The transverse-field Ising model on a 9-site fragment of the kagome lattice, at Γ = 2

With Pauli matrices on 9 sites, H = C − Γ Σ Xᵢ and C = Σ J ZᵢZⱼ over 10 bonds:
J = 2 on 1–3, 2–3, 4–5
J = 1 on 1–2, 3–4, 3–5, 6–8, 7–9
J = −1 on 4–6, 5–7
Bound the lowest energy E₀.

Bounds are rounded outwards (lower ones down, upper ones up), and the values g(b) are rounded down before they are summed. Errors come from the printed bounds.

C is least, −9, in 4 configurations, such as {1,2,5,7,8} down, which frustrates 1–2, 3–4. So −9 − 9×2 = −27 ≤ E₀ ≤ −18, the energy with every X = 1. Give each site half of its bonds' energy, of size at most ½Σ|J|. Xᵢ anticommutes with that, so E₀ ≥ −2×√(2² + 0.5²) − 2×√(2² + 1²) − 2×√(2² + 1.5²) − 2×√(2² + 2²) − √(2² + 3²) ≥ −22.858.

No off-diagonal element is positive, so E₀ ≥ min Hψ/ψ over configurations, for any ψ > 0 (Barta). Take ψ = r^(C/2) with r = 0.817. If flipping site i raises C by 2bᵢ, then Hψ/ψ = Σ g(bᵢ) with g(b) = −b/2 − 2×0.817ᵇ, which is at least −3.595 at b = 6, −2.892 at 4, −2.591 at 3, −2.335 at 2, −2.134 at 1, −2 at 0, −1.948 at −1, −1.997 at −2, −2.168 at −3, −2.489 at −4, −3.726 at −6. The worst configuration at each value of C:
C | configurations | down spins of the worst | Hψ/ψ
−9 | 4 | {1,2,5,7,8} | 2g(4) + 3g(2) + 4g(1) ≥ −21.325
−7 | 26 | {1,2,4,6} | 2g(4) + 2g(2) + 3g(1) + g(0) + g(−1) ≥ −20.804
−5 | 68 | {3,5,8} | 2g(4) + g(2) + 3g(1) + g(0) + g(−1) + g(−2) ≥ −20.466
−3 | 94 | {1,2,4,5,6} | g(6) + g(2) + 3g(1) + g(0) + g(−1) + 2g(−2) ≥ −20.274
−1 | 84 | {5,7,8} | g(4) + 3g(2) + 2g(1) + 2g(−3) + g(−4) ≥ −20.99
1 | 72 | {4,6} | g(4) + 2g(2) + g(1) + g(0) + g(−1) + 2g(−3) + g(−4) ≥ −20.469
3 | 68 | {1,2,3,5,8} | g(4) + g(2) + g(1) + g(0) + g(−1) + g(−2) + 2g(−3) + g(−4) ≥ −20.131
5 | 48 | {1…7} | 2g(2) + 2g(1) + 2g(−2) + 2g(−3) + g(−6) ≥ −20.994
7 | 24 | {7,8} | g(2) + 2g(1) + g(0) + g(−2) + 2g(−3) + g(−4) + g(−6) ≥ −21.151
9 | 14 | {6,7} | 2g(1) + 2g(0) + 2g(−3) + 2g(−4) + g(−6) ≥ −21.308
11 | 8 | {1…5,8} | g(1) + g(0) + g(−1) + g(−2) + 2g(−3) + 2g(−4) + g(−6) ≥ −21.119
13 | 2 | {1…5} | 2g(−1) + 2g(−2) + 2g(−3) + 2g(−4) + g(−6) ≥ −20.93
So Barta's bound is E₀ ≥ −21.325.

The eigenvector certifies −19.93544 ≤ E₀ ≤ −19.93543. It has mean X ≈ 0.91, and weight ≈ 0.055 on the 4 minima of C. Optimized Barta and Rayleigh bounds, with sizes counted after symmetry, and errors from that upper end relative to the 1.93543 that it gains below −18:
  log ψ ∝ C (1 parameter): −21.320 (72%) and −19.892 (2.2%)
  a weight per bond (6 parameters): −20.566 (33%) and −19.914 (1.1%)
  + ZᵢZⱼ at distance 2 (10 parameters): −20.103 (8.7%) and −19.9338 (0.084%)
  + all ZᵢZⱼ (17 parameters): −20.023 (4.5%) and −19.93501 (0.022%)
  + any function of each bᵢ (21 parameters): −19.970 (1.8%) and −19.93535 (<0.01%)
Minimizing ⟨H⟩ subject only to ⟨O†O⟩ ≥ 0 needs no enumeration. It gives −20.047 (5.8%; 56 moments) with O spanned by 1 and single Paulis, −20.047 (5.8%; 100 moments) with bond ZZ too and −19.93636 (0.048%; 461 moments, 0.1 s) with all bond strings.

The two simple lower bounds at other fields, each retuned, with wC shared out among the sites and the rest bounded by C's minimum:
Γ | w | anticommutation ≥ | r | Barta ≥ | E₀ ≤
0.25 | 0.15 | −10.73 | 0.55 | −9.83 | −9.19
1 | 0.6 | −15.90 | 0.724 | −14.02 | −12.36
3 | 1 | −30.57 | 0.8642 | −29.45 | −28.37
10 | 1 | −91.19 | 0.9528 | −90.83 | −90.45